Electron capture from hydrogen (n = 4) into Li²⁺ (n = 10)

An electron in ℝ³ has H = −½Δ − 3/r_A − 1/r_B in atomic units, with A and B fixed R apart. In ξ = (r_A+r_B)/R and η = (r_B−r_A)/R, the level 10lδ of LiH³⁺ has axial angular momentum m = 2, one node in ξ and 6 nodes in η, and 11mδ has one more in η (the names are those of the united atom). How close do their energies E come for 90 ≤ R ≤ 150?

Bounds are rounded outwards (lower ones down, upper ones up). Percentages and the tables' bounds on the gap come from the printed numbers.

A's n = 10 parabolic state with n₁ = 1, n₂ = 6 has E ≈ −0.04500 − 1/R − 25/R² − 850/(3R³), and B's n = 4 state with n₂ = 0 has E ≈ −1/32 − 3/R + 18/R² + 216/R³. To order 1/R these uncertified curves meet at 2/(11/800) = 145, and with all their terms at 116. Their combinations have 6 + 0 = 6 or 7 nodes in η.

With E = −2p²/R², 2r_Ar_B(H−E) is the sum of X = −∂(ξ²−1)∂ + 4/(ξ²−1) + p²(ξ²−1) − 4Rξ on ξ > 1 and Y = −∂(1−η²)∂ + 4/(1−η²) + p²(1−η²) − 2Rη on |η| < 1. Both levels use X's second eigenvalue α, with Y's seventh or eighth β. Those never coincide, so 10lδ and 11mδ can't cross. As α + β grows with p and vanishes at a level, the level is above a trial energy exactly when α + β > 0 there. On Laguerre and Legendre series, X and Y are diagonal plus a sum of squares. Dropping the squares beyond a cut gives exact floors under α and β, and zeroing the coefficients beyond it gives ceilings.
At R = 117.323 and p = 19.55385, 10lδ has α ≤ −327.568 and β ≤ 327.567, so α + β ≤ −0.001, and 11mδ has α ≥ −327.5682 and β ≥ 327.5702, so α + β ≥ 0.002. In Y, 382.4(1−η²) − 234.6η crests at η = −0.31 with the value 418.4, 90.8 above 10lδ's β ≈ 327.6, so the electron has to tunnel from B to A.

At 117.323, cuts at N Laguerre and L Legendre terms give:
N | L | 10lδ | 11mδ | apart by at least | time
4 | 24 | [−0.05627, −0.05554] | [−0.05567, −0.05542] | overlap | 20 ms
4 | 27 | [−0.05567, −0.05554] | [−0.05564, −0.05554] | overlap | 20 ms
5 | 30 | [−0.0555575, −0.0555557] | [−0.0555565, −0.0555550] | overlap | 30 ms
6 | 30 | [−0.055555978, −0.055555888] | [−0.055555316, −0.055555234] | 0.000000572 | 20 ms
6 | 33 | [−0.055555913, −0.055555897] | [−0.055555259, −0.055555244] | 0.000000638 | 30 ms
7 | 33 | [−0.055555900, −0.055555899] | [−0.055555247, −0.055555246] | 0.000000652 | 30 ms

From 90 to 150 the two trade places. The last column has each one's probability (uncertified) of being on B's side of the crest in Y's potential.
R | 10lδ | 11mδ | gap ≤ | on B
90 | [−0.0626, −0.0625] | [−0.0599, −0.0598] | 0.0028 | >0.99, 0.01
117.31 | [−0.0555583, −0.0555582] | [−0.0555570, −0.0555569] | 1.4×10⁻⁶ | 0.93, 0.07
117.319 | [−0.05555657, −0.05555656] | [−0.05555582, −0.05555581] | 7.6×10⁻⁷ | 0.74, 0.26
117.323 | [−0.0555558995, −0.0555558994] | [−0.0555552461, −0.0555552460] | 6.54×10⁻⁷ | 0.51, 0.49
117.328 | [−0.05555520, −0.05555519] | [−0.05555442, −0.05555441] | 7.9×10⁻⁷ | 0.23, 0.77
117.34 | [−0.0555538, −0.0555537] | [−0.0555522, −0.0555521] | 1.7×10⁻⁶ | 0.04, 0.96
150 | [−0.0529, −0.0528] | [−0.0505, −0.0504] | 0.0025 | <0.01, >0.99

A table says nothing between its rows, but the product RE falls as R grows, by the virial theorem. So on a stretch [x, y] the gap is at least (y × 11mδ's floor at y − x × 10lδ's ceiling at x)/y. For instance,
on [143.4, 150], (143.4×0.0532 − 150×0.0505)/150 ≥ 0.000359;
on [138.2, 143.4], (138.2×0.0536 − 143.4×0.0514)/143.4 ≥ 0.000256;
on [134.1, 138.2], (134.1×0.0539 − 138.2×0.0521)/138.2 ≥ 0.000200;
on [117.32363, 117.32426], (117.32363×0.0555558 − 117.32426×0.05555505)/117.32426 ≥ 4.51×10⁻⁷;
on [117.323, 117.32363], (117.323×0.05555589 − 117.32363×0.05555515)/117.32363 ≥ 4.41×10⁻⁷;
on [117.32237, 117.323], (117.32237×0.05555599 − 117.323×0.05555525)/117.323 ≥ 4.41×10⁻⁷;
on [117.32172, 117.32237], (117.32172×0.0555561 − 117.32237×0.05555535)/117.32237 ≥ 4.42×10⁻⁷;
on [91.2, 96], (91.2×0.0621 − 96×0.0586)/96 ≥ 0.000395;
on [90, 91.2], (90×0.0625 − 91.2×0.0596)/91.2 ≥ 0.00207.
100 stretches prove a gap of at least 4.00×10⁻⁷, 143 stretches (6.6 s) prove 6.00×10⁻⁷, and 257 stretches (8.9 s) prove 6.45×10⁻⁷. So the least gap is in [6.45×10⁻⁷, 6.54×10⁻⁷], which fixes it to 1.4%; its top end is 0.0021% of hydrogen's n = 4 binding energy.

The slopes of the two series differ by 2/R² − 86/R³ − 1498/R⁴ = 8.44×10⁻⁵ at R = 117. With that, Landau–Zener theory (no bound) gives even odds of capture in one passage at the radial speed π(6.54×10⁻⁷)²/(2 ln 2 × 8.44×10⁻⁵) = 1.1×10⁻⁸.